A particle on a graph of five sites and seven bonds with four leads

A particle hops with amplitude −1 along the bonds 1–2, 1–3, 1–4, 2–5, 3–4, 3–5, 4–5, and along semi-infinite chains: one at site 1 and three at site 4. The graph's sites have energies ε, and the chains' sites 0. Is the bottom of the spectrum, E₀, a bound state below the band edge −2?
  (a) ε = (1, 1, 2, 2, 1)
  (b) ε = (0, 2, 2, 0, 0)
  (c) ε = (1, 2, 3, 1, 0)
  (d) ε = (1, 1, 2, 1, 1)

Bounds are rounded outwards (lower ones down, upper ones up). Percentages come from the rounded numbers as printed.

(a) No hopping is positive, so for any positive ψ, H minus the ratios Hψ/ψ is a sum of squares. The least ratio is therefore a lower bound, even if ψ is not normalizable. Let ψ change by a factor x with each step out along a chain, where the ratio is then −x − 1/x. With x = 2/3 and ψ = (22, 13, 16, 26, 18), Hψ on the graph is
  22 − 13 − 16 − 26 − 44/3 = −143/3, 13 − 22 − 18 = −27, 32 − 22 − 26 − 18 = −34, 52 − 22 − 16 − 18 − 52 = −56, 18 − 13 − 16 − 26 = −37
The least ratio is −13/6 there and −13/6 outside, so E₀ ≥ −13/6 ≥ −2.1667.

For an upper bound, take x = 2/3 and ψ = (7, 4, 5, 8, 5). A chain at site i has the amplitudes ψᵢx, ψᵢx², …, which add ψᵢ²x²/(1 − x²) to the squared norm and −2ψᵢ²x/(1 − x²) to the energy. Over the chains Σψᵢ² = 241, so ⟨H⟩ = [−2(28 + 35 + 56 + 20 + 40 + 25 + 40) + 49 + 16 + 50 + 128 + 25 − 241·(12/5)]/[179 + 241·(4/5)] = −3992/1859 ≤ −2.1473. As that is below −2, the particle binds.

Hence −2.1667 ≤ E₀ ≤ −2.1473, a gap of 13% of the trial state's binding energy (2.1473 − 2 = 0.1473). Numerically (uncertified) E₀ ≈ −2.1495, so the lower bound has 89% of the slack.

(b) With x = 2/5 and ψ = (21, 8, 14, 30, 18), Hψ is
  −8 − 14 − 30 − 42/5 = −302/5, 16 − 21 − 18 = −23, 28 − 21 − 30 − 18 = −41, −21 − 14 − 18 − 36 = −89, −8 − 14 − 30 = −52
The least ratio is −89/30 there and −29/10 outside, so E₀ ≥ −89/30 ≥ −2.9667.

For an upper bound, take x = 2/5 and ψ = (6, 2, 4, 9, 5). Over the chains Σψᵢ² = 279, so ⟨H⟩ = [−2(12 + 24 + 54 + 10 + 36 + 20 + 45) + 8 + 32 − 279·(20/21)]/[162 + 279·(4/21)] = −2197/753 ≤ −2.9176. As that is below −2, the particle binds.

Hence −2.9667 ≤ E₀ ≤ −2.9176, a gap of 5.4% of the trial state's binding energy (2.9176 − 2 = 0.9176). Numerically E₀ ≈ −2.9202, so the lower bound has 95% of the slack.

(c) With x = 6/11 and ψ = (14, 7, 10, 23, 17), Hψ is
  14 − 7 − 10 − 23 − 84/11 = −370/11, 14 − 14 − 17 = −17, 30 − 14 − 23 − 17 = −24, 23 − 14 − 10 − 17 − 414/11 = −612/11, −7 − 10 − 23 = −40
The least ratio is −17/7 there and −157/66 outside, so E₀ ≥ −17/7 ≥ −2.4286.

For an upper bound, take x = 1/2 and ψ = (4, 2, 3, 7, 5). Over the chains Σψᵢ² = 163, so ⟨H⟩ = [−2(8 + 12 + 28 + 10 + 21 + 15 + 35) + 16 + 8 + 27 + 49 − 163·(4/3)]/[103 + 163·(1/3)] = −563/236 ≤ −2.3855. As that is below −2, the particle binds.

Hence −2.4286 ≤ E₀ ≤ −2.3855, a gap of 11% of the trial state's binding energy (2.3855 − 2 = 0.3855). Numerically E₀ ≈ −2.3909, so the lower bound has 87% of the slack.

(d) With x = 6/11 and ψ = (18, 10, 14, 27, 15), Hψ is
  18 − 10 − 14 − 27 − 108/11 = −471/11, 10 − 18 − 15 = −23, 28 − 18 − 27 − 15 = −32, 27 − 18 − 14 − 15 − 486/11 = −706/11, 15 − 10 − 14 − 27 = −36
The least ratio is −12/5 there and −157/66 outside, so E₀ ≥ −12/5 = −2.4.

For an upper bound, take x = 1/2 and ψ = (4, 2, 3, 6, 3). Over the chains Σψᵢ² = 124, so ⟨H⟩ = [−2(8 + 12 + 24 + 6 + 18 + 9 + 18) + 16 + 4 + 18 + 36 + 9 − 124·(4/3)]/[74 + 124·(1/3)] = −817/346 ≤ −2.3612. As that is below −2, the particle binds.

Hence −2.4 ≤ E₀ ≤ −2.3612, a gap of 11% of the trial state's binding energy (2.3612 − 2 = 0.3612). Numerically E₀ ≈ −2.3705, so the lower bound has 76% of the slack.